Raising a lower bound with cutting planes, one fixed square at a time: the out-of-plane π electrons of isocyanic acid

Isocyanic acid (CHNO, SMILES N=C=O). Bond lengths in Å: N–C 1.19; C–O 1.15. We keep 4 electrons in 3 delocalized RHF/cc-pVDZ orbitals, named by their main parts, and freeze the other 18. Filled in the mean field: 1 = p(N) + p(C) + p(O), 2 = p(N) − p(O). Empty: 3 = p(N) − p(C) + p(O).

Let a_p and b_p remove an up and a down electron from orbital p, and E_pq = a_p†a_q + b_p†b_q. Then H = Σ h_pq E_pq + ½ Σ (pq|rs) (E_pq E_rs − δ_qr E_ps) is defined by these rounded integrals, with h_pq = h_qp and (pq|rs) = (qp|rs) = (rs|pq). Any others are set to zero. That can drop small repulsion integrals, apart from their mean field, which we add to h. With that and the rounding, this H is only a model of the active space. Energies are in millihartree.
h11 = −1846, h22 = −1610, h33 = −1312, h12 = 54, h13 = 29, h23 = 58
(11|11) = 502, (11|22) = 423, (11|33) = 476, (22|22) = 472, (22|33) = 445, (33|33) = 533
(12|12) = 153, (13|13) = 101, (23|23) = 109
(11|12) = −81, (11|13) = 2, (11|23) = −69, (22|12) = 26, (22|13) = 40, (22|23) = 37, (33|12) = 13, (33|13) = −48, (33|23) = −10
(12|13) = −42, (12|23) = 110, (13|23) = 6

E₀ is the lowest energy of this finite-basis H for 4 electrons with total spin 0. ⟨H⟩ is linear in the moments γ_pq = ⟨E_pq⟩ and Γ(pq|rs) = ⟨E_pq E_rs⟩ − δ_qr γ_ps, the spin-free one- and two-electron reduced density matrices (RDMs). As H is real, we can take the state to be real, with γ_pq = γ_qp and Γ(pq|rs) = Γ(rs|pq) = Γ(qp|sr). Minimizing ⟨H⟩ over all values of the moments that meet a chosen set of necessary conditions is a semidefinite program, and gives a lower bound (the variational 2-RDM method, or bootstrap).

Our operators are the excitations E_pq, the triplet excitations M_pq = √6 b_p†a_q, the singlet pairs S_pq = b_q a_p + b_p a_q, the triplet pairs T_pq = √6 a_q a_p, the hole pairs S† and T†, and c_p = √2 a_p and c†. The square roots only clear fractions. Averaging a state over all directions of its spin leaves γ and Γ unchanged, so we always do so, for trial states too. Then γ and Γ determine the averages of our operators' products. Normal ordering gives
⟨E_pq†E_rs⟩ = δ_pr γ_qs + Γ(qp|rs)
⟨M_pq†M_rs⟩ = 3δ_pr γ_qs − Γ(qp|rs) − 2Γ(qs|rp)
⟨S_pq†S_rs⟩ = Γ(pr|qs) + Γ(ps|qr)
For holes, add 2δ_pq w_rs + 2δ_rs w_pq − δ_ps w_rq − δ_rq w_ps to each Γ(pq|rs), where w = δ − γ.

The N-representability conditions that we impose are:
- Sum rules, two for the number of electrons and one for the total spin: R = Σ γ_pp − 4, R_pq = Σ_r Γ(pq|rr) − 3γ_pq and V_pq = Σ_r Γ(pr|rq) are zero.
- Box bounds: 0 ≤ γ_pp ≤ 2, 0 ≤ Γ(pp|qq) ≤ 4, and any other γ is within ±1 and Γ within ±2.
- ⟨A†A⟩ ≥ 0 for each single operator A above.
- The square O†O has ⟨O†O⟩ ≥ 0 for every real combination O of the operators in a chosen basis, so that their moment matrix ⟨A†B⟩ is positive semidefinite. It has a block for each type of operator, and the constant 1 counts as type E. Complete blocks give the P (S, T), Q (S†, T†) and G (E, M) conditions. With only two holes, Q alone would already be exact.

This H is small enough to diagonalize, so we do that first. To make a trial state, we take the main kets of the exact lowest state, and optimize and round their amplitudes. This trial state, which we don't normalize, gives an upper bound. In its kets, pq creates the singlet pair a_p†b_q† + a_q†b_p†, and pp creates a_p†b_p†.
ψ = 100|11 22⟩ − 10|11 33⟩ − 7|22 33⟩ − 2|13 22⟩ + |12 33⟩
Its energy is U ≈ −4570.375, and its correlation energy, counted from its first ket, is 18.4. The orbitals hold 1.99, 1.98 and 0.03 electrons. By the gap we mean U minus the lower bound, and by a gain or loss a rise or fall of the lower bound. We also solve with complete blocks beforehand, and use that bound and E₀ to judge our progress and decide when to stop.

We start with these operators in the basis:
Complete blocks: E, T†
The bound is then −4596.33.

Instead of enlarging the basis, we now add cutting planes: single conditions ⟨O†O⟩ ≥ 0, in which O has up to 3 terms with fixed coefficients. The most violated cut on a few operators is the lowest eigenvector of their moment matrix at the minimizer. We also try 1 − θ times that matrix plus θ times the trial state's, which favours an O that nearly annihilates ψ. The eigenvectors are scaled and rounded to integers.

If the square averages to −v at the minimizer and to s in ψ, then moving the minimizer a fraction v/(v + s) of the way to ψ satisfies the cut. So its gain has the ceiling gap × v/(v + s). At each step we search all the operators, in the basis or not, for small sets that give a violated cut, and shortlist up to ten by cheap estimates that use ψ. We make their cuts for θ = 0, 0.5, 0.8 and 0.95, and discard any that the minimizer satisfies. We try the rest by solving again, and keep the best. Those that we show or work through are picked afterwards: the winner, and a random sample that favours cuts from the same set. Choices are made before rounding, and ties or very near ties are broken arbitrarily. Gains, losses and computed bounds follow from the rounded gaps, so a very small gain or loss shows as zero. Moments, matrix entries, weights and other diagnostics are each rounded from unrounded values, so they can disagree in the last digits, or show as zero when small. Numbers are computed in floating point unless they are called proved. Proved bounds are rounded outwards, and the windows between them come from the printed numbers, as do percentages. By the minimizer we mean the optimal moments, taken near their analytic centre if they aren't unique.

The dual solution is a certificate: it writes ⟨H⟩ as the bound plus nonnegative terms, such as weighted squares. A term's slack is its value in ψ, so the slacks add up to the gap and show where the bound, or ψ, falls short. In a tight certificate, an operator's square can therefore have a large weight only if the operator nearly annihilates ψ. A certificate's split into squares isn't unique, so squares that we quote in different places can come from different splits.

Step 1. The gap is 25.95. We try 20 cuts, and show 6.
Terms with most slack, taking at most one from each block: the square of E23 + 0.54 E21 + 0.53 E12 − 0.79 + … with weight 204 has 12.
The minimizer has Γ(23|23) = −0.48 (−0.20 in ψ; coefficient 109 in ⟨H⟩, counting every term with this moment) and Γ(22|22) = 1.88 (1.98 in ψ). For A = S22†, B = S11† and C = S33†,
⟨A†A⟩ = 4 − 4γ22 + 2Γ(22|22) = 0
⟨A†B⟩ = 2Γ(12|12) = −0.073, ⟨B†B⟩ = 4 − 4γ11 + 2Γ(11|11) = 0
⟨A†C⟩ = 2Γ(23|23) = −0.95, ⟨B†C⟩ = 2Γ(13|13) = −0.65, ⟨C†C⟩ = 4 − 4γ33 + 2Γ(33|33) = 3.64
In ψ, these entries are 0.04; 0.028, 0.02; −0.394, −0.28, 3.94.
θ | O | ⟨O†O⟩ | in ψ | ceiling | gain
0 | 3A + 2B + C | −5.5 | 1.2 | 21.3 | 12.58
0.5 | 4A + 3B + C | −10 | 0.6 | 24.5 | 17.87
0.8 | 5A + 4B + C | −14 | 0.2 | 25.6 | 18.83
0.95 | 6A + 5B + C | −19 | <0.1 | 26.0 | 18.07
0.95 | 26 S33 + 3 S22 + 2 S11 | −168 | 2.0 | 25.6 | 16.67
0.8 | 7 S22† + S33† | −10 | 0.4 | 25.0 | 11.51
We keep the square of 5 S22† + 4 S11† + S33†. To see why S22† and S33† go together, note that S22†|11 33⟩ = S33†|11 22⟩. These kets have amplitudes −10 and 100 in ψ, so they cancel in S22† + 0.1 S33†. Its square averages to 0 in ψ, against 0.039 for S22† alone.

Step 2. The gap is 7.12. We try 14 cuts, and show 5.
The minimizer has Γ(11|22) = 3.87 (3.94 in ψ) and Γ(12|23) = 0.009 (0.037 in ψ; coefficient 220 in ⟨H⟩). For A = S12† and B = S23†,
⟨A†A⟩ = 2 − γ11 − γ22 + Γ(11|22) + Γ(12|21) = 0
⟨A†B⟩ = −γ13 + Γ(12|23) + Γ(13|22) = −0.0517, ⟨B†B⟩ = 2 − γ22 − γ33 + Γ(22|33) + Γ(23|32) = 0.011
In ψ, these entries are 0.0004; 0, 0.
θ | O | ⟨O†O⟩ | in ψ | ceiling | gain
0 | A + B | −0.092 | 0.0004 | 7.1 | 2.92
0.95 | 6 M22 − M13 | −0.34 | 0.051 | 6.2 | 0.09
0.8 | 11 M13 − 6 M22 − M31 | −17 | 0.4 | 7.0 | 2.07
0.8 | 12 M13 + 5 M33 − M31 | −17 | 0.5 | 6.9 | 2.05
0 | 2 S11† − S22† | −0.15 | 0.006 | 6.8 | 1.79
We keep the square of S12† + S23†. Since S23† puts an electron into the nearly full p(N) − p(O), it nearly annihilates ψ, and its square averages to about 0 there.

Step 3. The gap is 4.20. We try 16 cuts, and show 6.
Terms with most slack: the square of E23 + 0.9 E22 + 0.63 E33 − 1.8 + … with weight 130 has 2.9; the square of S22† + 0.8 S11† + 0.2 S33† with weight 99 has 0.8.
The minimizer has Γ(11|12) = 0.009 (−0.002 in ψ; coefficient −162 in ⟨H⟩) and Γ(11|22) = 3.914 (3.939 in ψ). For A = S11†, B = S12† and C = S22†,
⟨A†A⟩ = 4 − 4γ11 + 2Γ(11|11) = 0.034
⟨A†B⟩ = −2γ12 + 2Γ(11|12) = 0.0335, ⟨B†B⟩ = 2 − γ11 − γ22 + Γ(11|22) + Γ(12|21) = 0
⟨A†C⟩ = 2Γ(12|12) = 0.039, ⟨B†C⟩ = −2γ12 + 2Γ(12|22) = −0.004, ⟨C†C⟩ = 4 − 4γ22 + 2Γ(22|22) = 0.035
In ψ, these entries are 0.0193; 0.00276, 0.0004; 0.0276, 0.004, 0.0394.
θ | O | ⟨O†O⟩ | in ψ | ceiling | gain
0 | 2A − 2B − C | −0.27 | 0.002 | 4.2 | 1.20
0.95 | 3A − 3B − 2C | −0.67 | 0.002 | 4.2 | 1.16
0.8 | 3 M11 + M12 | −0.25 | 0.033 | 3.7 | 0.35
0.5 | 2 M11 + 2 M12 + M21 | −0.46 | 0.021 | 4.0 | 0.71
0.8 | 3 S12† − S11† | −0.17 | 0.006 | 4.1 | 0.76
0.95 | 2 S12† + S23† | −0.017 | 0.0016 | 3.8 | 0.35
We keep the square of 2 S11† − 2 S12† − S22†. Since S22† puts an electron into the nearly full p(N) − p(O), it nearly annihilates ψ, and its square averages to only 0.039 there.

Step 4. The gap is 2.995. We try 11 cuts, and show 4.
The minimizer has Γ(22|23) = −0.009 (0.000 in ψ; coefficient 74 in ⟨H⟩) and γ33 = 0.026 (0.031 in ψ). For A = M23, B = M22 and C = M32,
⟨A†A⟩ = 3γ33 − 2Γ(22|33) − Γ(23|32) = 0.028
⟨A†B⟩ = 3γ23 − 3Γ(22|23) = 0.030, ⟨B†B⟩ = 3γ22 − 3Γ(22|22) = 0.018
⟨A†C⟩ = −3Γ(23|23) = 0.53, ⟨B†C⟩ = −3Γ(22|23) = 0.03, ⟨C†C⟩ = 3γ22 − 2Γ(22|33) − Γ(23|32) = 5.91
In ψ, these entries are 0.05965; 0, 0.0006; 0.5906, −0.0012, 5.908.
θ | O | ⟨O†O⟩ | in ψ | ceiling | gain
0 | 10A − 5B − C | −4.1 | 0.06 | 3.0 | 0.510
0.95 | 10A − 6B − C | −4.5 | 0.07 | 2.95 | 0.505
0.8 | 2 S12† + S23† | −0.012 | 0.0016 | 2.64 | 0.245
0 | 10 S22† + 5 S23† + S33† | −2.8 | 0 | 3.0 | 0.528
We keep the square of 10 S22† + 5 S23† + S33†.

Step 5. The gap is 2.467. We try 13 cuts, and show 7.
Slack in each block or other part of the certificate, leaving out any that rounds to zero: single operators 0.38, E 1.33, cuts 0.76.
For A = S11† and B = S33†,
⟨A†A⟩ = 4 − 4γ11 + 2Γ(11|11) = 0
⟨A†B⟩ = 2Γ(13|13) = −0.282, ⟨B†B⟩ = 4 − 4γ33 + 2Γ(33|33) = 3.96
In ψ, these entries are 0.0193; −0.2756, 3.937.
θ | O | ⟨O†O⟩ | in ψ | ceiling | gain
0 | 12A + B | −2.8 | 0.10 | 2.38 | 0.445
0.5 | 13A + B | −3.4 | 0.03 | 2.45 | 0.465
0.95 | 14A + B | −3.9 | <0.01 | 2.47 | 0.475
0.8 | 13 M13 − M31 | −5.0 | 0.15 | 2.40 | 0.463
0.8 | 31 S33 + 3 S22 + 2 S11 | −16 | 1.6 | 2.24 | 0.373
0.5 | 3 S11† − 2 S22† | −0.077 | 0.0004 | 2.45 | 0.075
0.8 | 2 S12† + S23† | −0.0029 | 0.0016 | 1.59 | 0.025
We keep the square of 14 S11† + S33†. Note that S11†|22 33⟩ = S33†|11 22⟩. These kets have amplitudes −7 and 100 in ψ, so they cancel in S11† + 0.07 S33†. Its square averages to 0 in ψ, against 0.019 for S11† alone.

Step 6. The gap is 1.992. We try 13 cuts, and show 6.
Terms with most slack: the square of E13 − 0.65 E23 − 0.64 E12 − 0.31 E33 + … with weight 167 has 0.9; the square of S22† + 0.8 S11† + 0.2 S33† with weight 82 has 0.6.
The minimizer has γ22 = 1.993 (1.980 in ψ). For A = S22†, B = S13† and C = S33†,
⟨A†A⟩ = 4 − 4γ22 + 2Γ(22|22) = 0.0017
⟨A†B⟩ = 2Γ(12|32) = −0.0152, ⟨B†B⟩ = 2 − γ11 − γ33 + Γ(11|33) + Γ(13|31) = 0.003
⟨A†C⟩ = 2Γ(23|23) = −0.264, ⟨B†C⟩ = −2γ13 + 2Γ(13|33) = 0.064, ⟨C†C⟩ = 4 − 4γ33 + 2Γ(33|33) = 3.95
In ψ, these entries are 0.0394; −0.0079, 0.0016; −0.394, 0.079, 3.94.
θ | O | ⟨O†O⟩ | in ψ | ceiling | gain
0 | 13A + 6B + C | −4.1 | 0.13 | 1.93 | 0.418
0.5 | 12A + 6B + C | −3.5 | 0.03 | 1.98 | 0.439
0.8 | 11A + 6B + C | −2.8 | <0.01 | 1.99 | 0.383
0.5 | 11 M23 − M32 | −2.5 | 0.13 | 1.89 | 0.170
0 | 2 S12† + S23† | −0.013 | 0.0016 | 1.77 | 0.292
0 | 13 S22† + S33† | −2.6 | 0.35 | 1.76 | 0.183
We keep the square of 12 S22† + 6 S13† + S33†.

Step 7. The gap is 1.553. We try 21 cuts, and show 6.
The minimizer has Γ(12|12) = 0.005 (0.014 in ψ; coefficient 153 in ⟨H⟩). For A = S11†, B = S22† and C = S33†,
⟨A†A⟩ = 4 − 4γ11 + 2Γ(11|11) = 0.018
⟨A†B⟩ = 2Γ(12|12) = 0.0106, ⟨B†B⟩ = 4 − 4γ22 + 2Γ(22|22) = 0.031
⟨A†C⟩ = 2Γ(13|13) = −0.269, ⟨B†C⟩ = 2Γ(23|23) = −0.328, ⟨C†C⟩ = 4 − 4γ33 + 2Γ(33|33) = 3.95
In ψ, these entries are 0.0193; 0.02756, 0.03937; −0.2756, −0.3937, 3.937.
θ | O | ⟨O†O⟩ | in ψ | ceiling | gain
0 | 7A + 6B + C | −0.86 | 0.032 | 1.50 | 0.378
0.8 | 13A + 11B + 2C | −2.8 | <0.01 | 1.55 | 0.538
0.8 | 4 M11 + M12 | −0.083 | 0.045 | 1.01 | 0.082
0 | 14 M13 − 7 M23 − M31 | −3.6 | 1.9 | 1.02 | 0.085
0.5 | 3 S12† − S11† | −0.058 | 0.0063 | 1.40 | 0.356
0.5 | 14 S11† − 14 S12† + S33† | −3.9 | 0.10 | 1.51 | 0.294
We keep the square of 13 S11† + 11 S22† + 2 S33†.

Step 8. The gap is 1.015. We try 17 cuts, and show 7.
Slack by part: single operators 0.05, E 0.82, cuts 0.15.
The minimizer has Γ(12|31) = 0.012 (−0.001 in ψ; coefficient −84 in ⟨H⟩) and Γ(11|22) = 3.920 (3.939 in ψ). For A = S12†, B = S13† and C = S22†,
⟨A†A⟩ = 2 − γ11 − γ22 + Γ(11|22) + Γ(12|21) = 0
⟨A†B⟩ = −γ23 + Γ(11|23) + Γ(12|31) = 0.0068, ⟨B†B⟩ = 2 − γ11 − γ33 + Γ(11|33) + Γ(13|31) = 0.004
⟨A†C⟩ = −2γ12 + 2Γ(12|22) = 0.013, ⟨B†C⟩ = 2Γ(12|32) = −0.011, ⟨C†C⟩ = 4 − 4γ22 + 2Γ(22|22) = 0.05
In ψ, these entries are 0.0004; −0.00079, 0.00157; 0.00394, −0.00787, 0.03937.
θ | O | ⟨O†O⟩ | in ψ | ceiling | gain
0 | 2A − 2B − C | −0.084 | 0.0063 | 0.94 | 0.435
0.5 | 3A − 2B − C | −0.14 | 0.004 | 0.99 | 0.506
0.8 | 4A − 3B − C | −0.25 | 0 | 1.02 | 0.680
0.5 | 9 M23 − 4 M13 − M32 | −1.4 | 0.33 | 0.82 | 0.087
0.8 | 2 S12† − S13† | −0.023 | 0.0063 | 0.80 | 0.251
0.5 | 5 S12† − S22† | −0.078 | 0.010 | 0.90 | 0.107
0.8 | 10 S12† − 10 S22† − S33† | −2.1 | 0.04 | 1.00 | 0.108
We keep the square of 4 S12† − 3 S13† − S22†.

Step 9. The gap is 0.335. We try 15 cuts, and show 5.
The minimizer has Γ(23|23) = −0.224 (−0.197 in ψ; coefficient 109 in ⟨H⟩). For A = S12†, B = S22† and C = S33†,
⟨A†A⟩ = 2 − γ11 − γ22 + Γ(11|22) + Γ(12|21) = 0
⟨A†B⟩ = −2γ12 + 2Γ(12|22) = −0.005, ⟨B†B⟩ = 4 − 4γ22 + 2Γ(22|22) = 0.050
⟨A†C⟩ = 2Γ(13|23) = −0.054, ⟨B†C⟩ = 2Γ(23|23) = −0.45, ⟨C†C⟩ = 4 − 4γ33 + 2Γ(33|33) = 3.92
In ψ, these entries are 0.0004; 0.0039, 0.0394; −0.039, −0.394, 3.94.
θ | O | ⟨O†O⟩ | in ψ | ceiling | gain
0 | 7A + 7B + C | −1.2 | 0.21 | 0.285 | 0.115
0.5 | 8A + 8B + C | −1.6 | 0.06 | 0.32 | 0.145
0.8 | 9A + 9B + C | −1.9 | <0.01 | 0.34 | 0.147
0.95 | 13 S12† + 12 S11† + S33† | −2.0 | <0.01 | 0.34 | 0.108
0.95 | 3 S23† − S13† | −0.035 | 0.0016 | 0.32 | 0.066
We keep the square of 9 S12† + 9 S22† + S33†.

Step 10. The gap is 0.188. We try 21 cuts, and show 8.
Slack by part: single operators 0.009, E 0.113, cuts 0.066.
Terms with most slack: the square of E13 + 0.19 E12 − 0.18 E33 + 0.37 + … with weight 244 has 0.089; the square of S12† + S23† with weight 119 has 0.047; the square of S11† − S12† − 0.5 S22† with weight 48 has 0.019.
The minimizer has Γ(11|13) = −0.0425 (−0.0394 in ψ; coefficient 4 in ⟨H⟩) and Γ(11|33) = 0.048 (0.041 in ψ). For A = M11, B = M13 and C = M31,
⟨A†A⟩ = 3γ11 − 3Γ(11|11) = 0.003
⟨A†B⟩ = 3γ13 − 3Γ(11|13) = 0.0169, ⟨B†B⟩ = 3γ33 − 2Γ(11|33) − Γ(13|31) = 0.0341
⟨A†C⟩ = −3Γ(11|13) = 0.128, ⟨B†C⟩ = −3Γ(13|13) = 0.443, ⟨C†C⟩ = 3γ11 − 2Γ(11|33) − Γ(13|31) = 5.89
In ψ, these entries are 0.003; 0.0083, 0.0295; 0.118, 0.413, 5.91.
θ | O | ⟨O†O⟩ | in ψ | ceiling | gain
0 | 17A − 16B + C | −3.5 | 0.61 | 0.160 | 0.067
0.5 | 18A − 17B + C | −4.1 | 0.53 | 0.166 | 0.072
0.8 | 19A − 18B + C | −4.6 | 0.49 | 0.170 | 0.074
0.95 | 20A − 19B + C | −5.2 | 0.48 | 0.172 | 0.075
0 | 2 M11 − M13 | −0.021 | 0.0083 | 0.135 | 0.045
0.95 | 8 M33 + 3 M13 − 2 M11 | −0.35 | 0.008 | 0.184 | 0.069
0 | 2 M33 + M13 | −0.019 | 0.0059 | 0.143 | 0.042
0.5 | 3 S13† + S11† | −0.027 | 0.0004 | 0.185 | 0.070
We keep the square of 20 M11 − 19 M13 + M31. Note that M13|22 33⟩ = −M31|11 22⟩. These kets have amplitudes −7 and 100 in ψ, so they cancel in M13 − 0.07 M31. Its square averages to 0.00059 in ψ, against 0.030 for M13 alone.

With 10 cuts, the bound is −4570.488 and the gap is 0.113. We stop here, because the gap meets our target of 0.114. We did try 13 more cuts, which would have gained up to 0.004, but we leave them out. These are the cuts' weights in the final certificate, and what each is now worth:
step | gain when added | weight now | loss if removed now
1 | 18.83 | 0 | 0.000
2 | 2.92 | 118 | 3.64
3 | 1.20 | 12 | 3.02
4 | 0.528 | 0.61 | 0.626
5 | 0.475 | 0 | 0.000
6 | 0.439 | 0.010 | 0.000
7 | 0.538 | 0.61 | 1.279
8 | 0.680 | 7.2 | 0.901
9 | 0.147 | 0.16 | 0.144
10 | 0.075 | 0.028 | 0.075
Putting the cuts' terms into the basis instead (9 more operators), so that the solver can choose the coefficients, leaves a gap of 0.050.

For comparison, we can always take the most violated cut that we find, with θ = 0. To offset the factors √6, we divide the violations in blocks M, T and T† by 3 before comparing them. That gives these cuts and gaps: 3 S22† + 2 S11† + S33† → 13.37; 8 S33 + S11 + S22 → 8.49; 5 S11† + 4 S22† + S33† → 5.86; 2 S12† + 2 S23† − S11† → 4.69; 9 S22† + S33† → 2.821; 12 S22† + 8 S23† + S33† → 2.513; 14 S33 + S11 + S22 → 2.028; 9 S22† + 8 S12† + S33† → 1.932; 12 S22† + 10 S13† + S33† → 1.683; 8 S11† + 4 S22† + S33† → 0.931. After as many cuts, the search above had 0.113.

Completing every block, which gives all of P, Q and G, would leave a gap of 0.050. Adding the T1 and T2 conditions as well, ⟨O†O + OO†⟩ ≥ 0 for every cubic O, would leave 0.050.

For a proof in whole numbers, we take the conditions that we chose, and leave out operators or split blocks wherever that loses little. We then search for whole numbers near their sum-of-squares certificate for 400⟨H⟩, by lattice reduction and simulated annealing, having found nothing good enough for 40⟨H⟩ or 100⟨H⟩. Each Gram matrix Z below is given by its lower triangle. It is positive semidefinite, since in Gaussian elimination every pivot is positive, and so Σ Z_AB ⟨A†B⟩ ≥ 0.

E13: 94208
E23: 2901 50504
E12: 29542 28382 30717
E21: −19213 −17793 −19590 12513
1: 19697 13006 15385 −9817 8232
E22: −7815 −6409 −7023 4473 −3678 1664
E33: −7541 −3108 −4453 2850 −2539 1104 839
E31: 6937 665 2413 −1563 1556 −628 −579 515
E32: 565 4958 2728 −1710 1278 −624 −315 86 491
Pivots: 94208, 50415, 6483, 15, 121, 0.03, 4.7, 0.04, 0.23

Single squares, with |O|² = O†O: 11|20 M11 − 19 M13 + M31|² + 47294|S12† + S23†|² + 4827|2 S11† − 2 S12† − S22†|² + 249|10 S22† + 5 S23† + S33†|² + 243|13 S11† + 11 S22† + 2 S33†|² + 2888|4 S12† − 3 S13† − S22†|² + 65|9 S12† + 9 S22† + S33†|²
Sum rules: −227251 R + 50612 R11 + 13606 R12 − 45702 R13 + 513 R22 + 14112 R23 + 121760 R33 − 57762 V11 − 1174 V12 + 23542 V13 − 42343 V22 − 20246 V23 − 18571 V33
Subtract the averages of all these from 400⟨H⟩. For example, these coefficients of 400⟨H⟩ split as follows:
γ13: 23200 = 5762 (E) − 119668 (single squares) + 137106 (sum rules)
Γ(12|21): 61200 = 43230 (E) + 118075 (single squares) − 100105 (sum rules)
Γ(12|23): 88000 = −30130 (E) + 94588 (single squares) + 23542 (sum rules)
Γ(13|13): 40400 = 13874 (E) + 26526 (single squares)
Γ(13|22): 32000 = −16886 (E) + 94588 (single squares) − 45702 (sum rules)
Γ(23|23): 43600 = 9916 (E) + 33684 (single squares)
The remainder is −1828184 − 7γ11, which by the box bounds is at least −1828198.
So E₀ ≥ −1828198/400. The computed bound was −4570.488, so this shorter proof gives up 0.007.

With the trial state, we have proved −4570.495 ≤ E₀ ≤ −4570.374, a window of 0.121, or 0.66% of ψ's correlation energy. Our earlier diagonalization gave E₀ ≈ −4570.424, so the lower bound is off by 0.071 and the upper by 0.050.